Conserved strings in an Ising–XXZ model on an open chain of five sites

Each site has a spin ½ with Pauli matrices X, Y, Z, and a string is a product of these. Find the lowest eigenvalue E₀, and the next, of
  (a) H = Z₁Z₂ + Z₂Z₃ + Z₃Z₄ + Z₄Z₅ + X₁X₂ + Y₁Y₂ + X₄X₅ + Y₄Y₅
  (b) H = −Z₁Z₂ − Z₂Z₃ − Z₃Z₄ − Z₄Z₅ + X₁X₂ + Y₁Y₂ + X₄X₅ + Y₄Y₅
  (c) H = −4Z₁Z₂ − Z₂Z₃ − 2Z₃Z₄ − 4Z₄Z₅ + 2X₁X₂ + 2Y₁Y₂ + 2X₄X₅ + 2Y₄Y₅
  (d) H = Z₁Z₂ − 2Z₂Z₃ − 2Z₃Z₄ + Z₄Z₅ + 2X₁X₂ + 2Y₁Y₂ + 2X₄X₅ + 2Y₄Y₅

Lower bounds are rounded down. Percentages come from the rounded numbers as printed.

(a) A sum Σ aP of mutually anticommuting strings squares to Σ a², so it is at least −√(Σ a²). Splitting the terms into such groups,
  Y₁Y₂ + Z₂Z₃ ≥ −√(1 + 1) = −√2
  Z₃Z₄ + X₄X₅ ≥ −√(1 + 1) = −√2
  X₁X₂ + Z₁Z₂ + Z₄Z₅ + Y₄Y₅ ≥ −4 (term by term)
and E₀ ≥ −4 − 2√2 ≥ −6.8285.

The independent strings q₁ = Z₁Z₂ and q₂ = Z₄Z₅ commute with each other and with every term, so each can be set to ±1. Since Y₁Y₂ = −q₁·X₁X₂, Y₄Y₅ = −q₂·X₄X₅, Z₁Z₂ = q₁, Z₄Z₅ = q₂,
  H = q₁ + q₂ + Z₂Z₃ + (1 − q₁)X₁X₂ + Z₃Z₄ + (1 − q₂)X₄X₅.
Here Z₂Z₃ and X₁X₂ anticommute, and Z₃Z₄ and X₄X₅ anticommute, while the two groups commute. In a sector both groups and their product are traceless, so each gives a square root with either sign.

Each row is a sector. Its lowest level is the constant, if any, minus the length of each vector of coefficients.
q₁ q₂ | constant | coefficients of Z₂Z₃, X₁X₂ | coefficients of Z₃Z₄, X₄X₅ | lowest level
+ + | 2 | (1, 0) | (1, 0) | 0
+ − | 0 | (1, 0) | (1, 2) | −1 − √5 ≈ −3.236
− + | 0 | (1, 2) | (1, 0) | −1 − √5 ≈ −3.236
− − | −2 | (1, 2) | (1, 2) | −2 − 2√5 ≈ −6.472

Each choice of the q's and of the roots' signs holds two states. So E₀ = −2 − 2√5 ≈ −6.4721, with two states. The next level is −1 − √5, and the gap is 1 + √5 ≈ 3.2361. The first bound was 5.5% too low.

(b) Grouping the terms,
  Y₁Y₂ − Z₂Z₃ ≥ −√(1 + 1) = −√2
  −Z₃Z₄ + X₄X₅ ≥ −√(1 + 1) = −√2
  X₁X₂ − Z₁Z₂ − Z₄Z₅ + Y₄Y₅ ≥ −4 (term by term)
and E₀ ≥ −4 − 2√2 ≥ −6.8285.

As before,
  H = −q₁ − q₂ − Z₂Z₃ + (1 − q₁)X₁X₂ − Z₃Z₄ + (1 − q₂)X₄X₅.

q₁ q₂ | constant | coefficients of Z₂Z₃, X₁X₂ | coefficients of Z₃Z₄, X₄X₅ | lowest level
+ + | −2 | (−1, 0) | (−1, 0) | −4
+ − | 0 | (−1, 0) | (−1, 2) | −1 − √5 ≈ −3.236
− + | 0 | (−1, 2) | (−1, 0) | −1 − √5 ≈ −3.236
− − | 2 | (−1, 2) | (−1, 2) | 2 − 2√5 ≈ −2.472

Each choice of the q's and of the roots' signs holds two states. So E₀ = −4, with two states. The next level is −1 − √5, and the gap is 3 − √5 ≈ 0.7639. The first bound was 71% too low.

(c) Grouping the terms,
  2Y₁Y₂ − Z₂Z₃ ≥ −√(4 + 1) = −√5
  −2Z₃Z₄ + 2X₄X₅ ≥ −√(4 + 4) = −2√2
  2X₁X₂ − 4Z₁Z₂ − 4Z₄Z₅ + 2Y₄Y₅ ≥ −12 (term by term)
and E₀ ≥ −12 − 2√2 − √5 ≥ −17.0645.

As before,
  H = −4q₁ − 4q₂ − Z₂Z₃ + (2 − 2q₁)X₁X₂ − 2Z₃Z₄ + (2 − 2q₂)X₄X₅.

q₁ q₂ | constant | coefficients of Z₂Z₃, X₁X₂ | coefficients of Z₃Z₄, X₄X₅ | lowest level
+ + | −8 | (−1, 0) | (−2, 0) | −11
+ − | 0 | (−1, 0) | (−2, 4) | −1 − 2√5 ≈ −5.472
− + | 0 | (−1, 4) | (−2, 0) | −2 − √17 ≈ −6.123
− − | 8 | (−1, 4) | (−2, 4) | 8 − 2√5 − √17 ≈ −0.595

Each choice of the q's and of the roots' signs holds two states. So E₀ = −11, with two states. The next level is −9, from a positive root in the row (+ +), and the gap is 2. The first bound was 55% too low.

(d) Grouping the terms,
  2Y₁Y₂ − 2Z₂Z₃ ≥ −√(4 + 4) = −2√2
  −2Z₃Z₄ + 2X₄X₅ ≥ −√(4 + 4) = −2√2
  2X₁X₂ + Z₁Z₂ + Z₄Z₅ + 2Y₄Y₅ ≥ −6 (term by term)
and E₀ ≥ −6 − 4√2 ≥ −11.6569.

As before,
  H = q₁ + q₂ − 2Z₂Z₃ + (2 − 2q₁)X₁X₂ − 2Z₃Z₄ + (2 − 2q₂)X₄X₅.

q₁ q₂ | constant | coefficients of Z₂Z₃, X₁X₂ | coefficients of Z₃Z₄, X₄X₅ | lowest level
+ + | 2 | (−2, 0) | (−2, 0) | −2
+ − | 0 | (−2, 0) | (−2, 4) | −2 − 2√5 ≈ −6.472
− + | 0 | (−2, 4) | (−2, 0) | −2 − 2√5 ≈ −6.472
− − | −2 | (−2, 4) | (−2, 4) | −2 − 4√5 ≈ −10.944

Each choice of the q's and of the roots' signs holds two states. So E₀ = −2 − 4√5 ≈ −10.9443, with two states. The next level is −2 − 2√5, and the gap is 2√5 ≈ 4.4721. The first bound was 6.5% too low.